Certified correlations of the spin-½ Heisenberg J₁–J₂ chain

Each site n ∈ ℤ has a spin Sₙ of length ½ (ħ = 1), and

H = Σₙ [Sₙ·Sₙ₊₁ + 2 Sₙ·Sₙ₊₂].

Bound the mean of O = Sₙ·Sₙ₊₅, averaged over n, in every ground state, and then other correlations.

Bounds, including those on probabilities, are rounded outwards (lower ones down, upper ones up). Widths and probabilities come from the printed bounds.

The spectrum of O runs from −0.75 to 0.25. A matrix-product state of bond dimension χ = 48 has energy at most U = −0.8989 per site. A ground state of H is a trial state for H + tΣₙO, so if that operator's energy is at least L(t), then t⟨O⟩ ≥ L(t) − U.

For t = 0.5, that operator is the sum of the translates of

K = 0.105 S₁·S₂ + 0.165 S₂·S₃ + 0.23 S₃·S₄ + 0.23 S₄·S₅ + 0.165 S₅·S₆ + 0.105 S₆·S₇ + 0.405 S₁·S₃ + 0.325 S₂·S₄ + 0.54 S₃·S₅ + 0.325 S₄·S₆ + 0.405 S₅·S₇ + 0.25 S₁·S₆ + 0.25 S₂·S₇.

The sectors of K begin at −1.086 for total spin ½, −0.744 for 3/2, −0.148 for 5/2 and 0.875 for 7/2. So ⟨O⟩ ≥ (−1.086 + 0.8989)/0.5 ≥ −0.375.

For t = −2, take

K = 0.24 S₁·S₂ + 0.12 S₂·S₃ + 0.28 S₃·S₄ + 0.12 S₄·S₅ + 0.24 S₅·S₆ + 0.58 S₁·S₃ + 0.42 S₂·S₄ + 0.42 S₃·S₅ + 0.58 S₄·S₆ − 2 S₁·S₆.

The sectors of K begin at −1.286 for total spin 0, −1.29604 for 1, −0.674 for 2 and 0.25 for 3. So ⟨O⟩ ≤ (−1.297 + 0.8989)/(−2) ≤ 0.200.

Averaged over translations, any state's density matrix on S₁…S₉ has equal marginals on its first and last eight spins. Minimizing the energy over all such matrices, at round values of t picked with hindsight from the optimization below, gives:

t | L(t) | ⟨O⟩
−1 | −0.993 | ≤ 0.095
−0.5 | −0.944 | ≤ 0.091
−0.2 | −0.9425 | ≤ 0.218
0.2 | −0.9462 | ≥ −0.237
0.5 | −1.002 | ≥ −0.207
1 | −1.212 | ≥ −0.314

With t optimized for each side, and shown rounded, the interval closes as follows. Each row rests on separate certificates, which are not printed. Widths are fractions of the operator's spectral range.

cluster | L(0) | best t (lower, upper) | ⟨O⟩ | width | time
S₁…S₆ | −1.013 | 0.81, −1.58 | −0.401 to 0.172 | 57% | 0.05 s
S₁…S₇ | −1.007 | 0.442, −1.1 | −0.359 to 0.131 | 49% | 0.08 s
S₁…S₈ | −1.007 | 0.448, −1.16 | −0.238 to 0.119 | 36% | 0.1 s
S₁…S₉ | −0.943 | 0.328, −0.65 | −0.174 to 0.081 | 26% | 0.4 s

Without any U, S₁…S₉ allows −0.75 to 0.25; with U = −0.49999 (χ = 1), −0.637 to 0.25; with U = −0.694 (χ = 2), −0.515 to 0.233; with U = −0.867 (χ = 4), −0.260 to 0.124; with U = −0.884 (χ = 8), −0.217 to 0.103.

The same method bounds other means. The last two columns, from the density matrix that gives L(0) and from the trial state, are uncertified.

operator | spectral range | proved on S₁…S₉ | width | at L(0) | trial state
Sₙ·Sₙ₊₁ | 1 | −0.094 to 0.021 | 12% | −0.019 | −0.032
Sₙ·Sₙ₊₂ | 1 | −0.468 to −0.402 | 6.6% | −0.462 | −0.433
Sₙ·Sₙ₊₃ | 1 | −0.048 to 0.117 | 17% | 0.021 | 0.040
Sₙ·Sₙ₊₄ | 1 | 0.120 to 0.244 | 12% | 0.203 | 0.173
Sₙ·Sₙ₊₅ | 1 | −0.174 to 0.081 | 26% | −0.005 | −0.037
Sₙ·Sₙ₊₆ | 1 | −0.346 to −0.060 | 29% | −0.225 | −0.137
Sₙ·Sₙ₊₇ | 1 | −0.247 to 0.205 | 45% | −0.004 | 0.032

These averages over n have consequences. The spins Sₙ and Sₙ₊₂ are entangled for at least some n, as −0.402 < −0.25, the limit for separable states, and form a singlet with mean probability 65.2 to 71.8%. The signs of ⟨Sₙ·Sₙ₊₁⟩, ⟨Sₙ·Sₙ₊₃⟩, ⟨Sₙ·Sₙ₊₅⟩ and ⟨Sₙ·Sₙ₊₇⟩ stay open.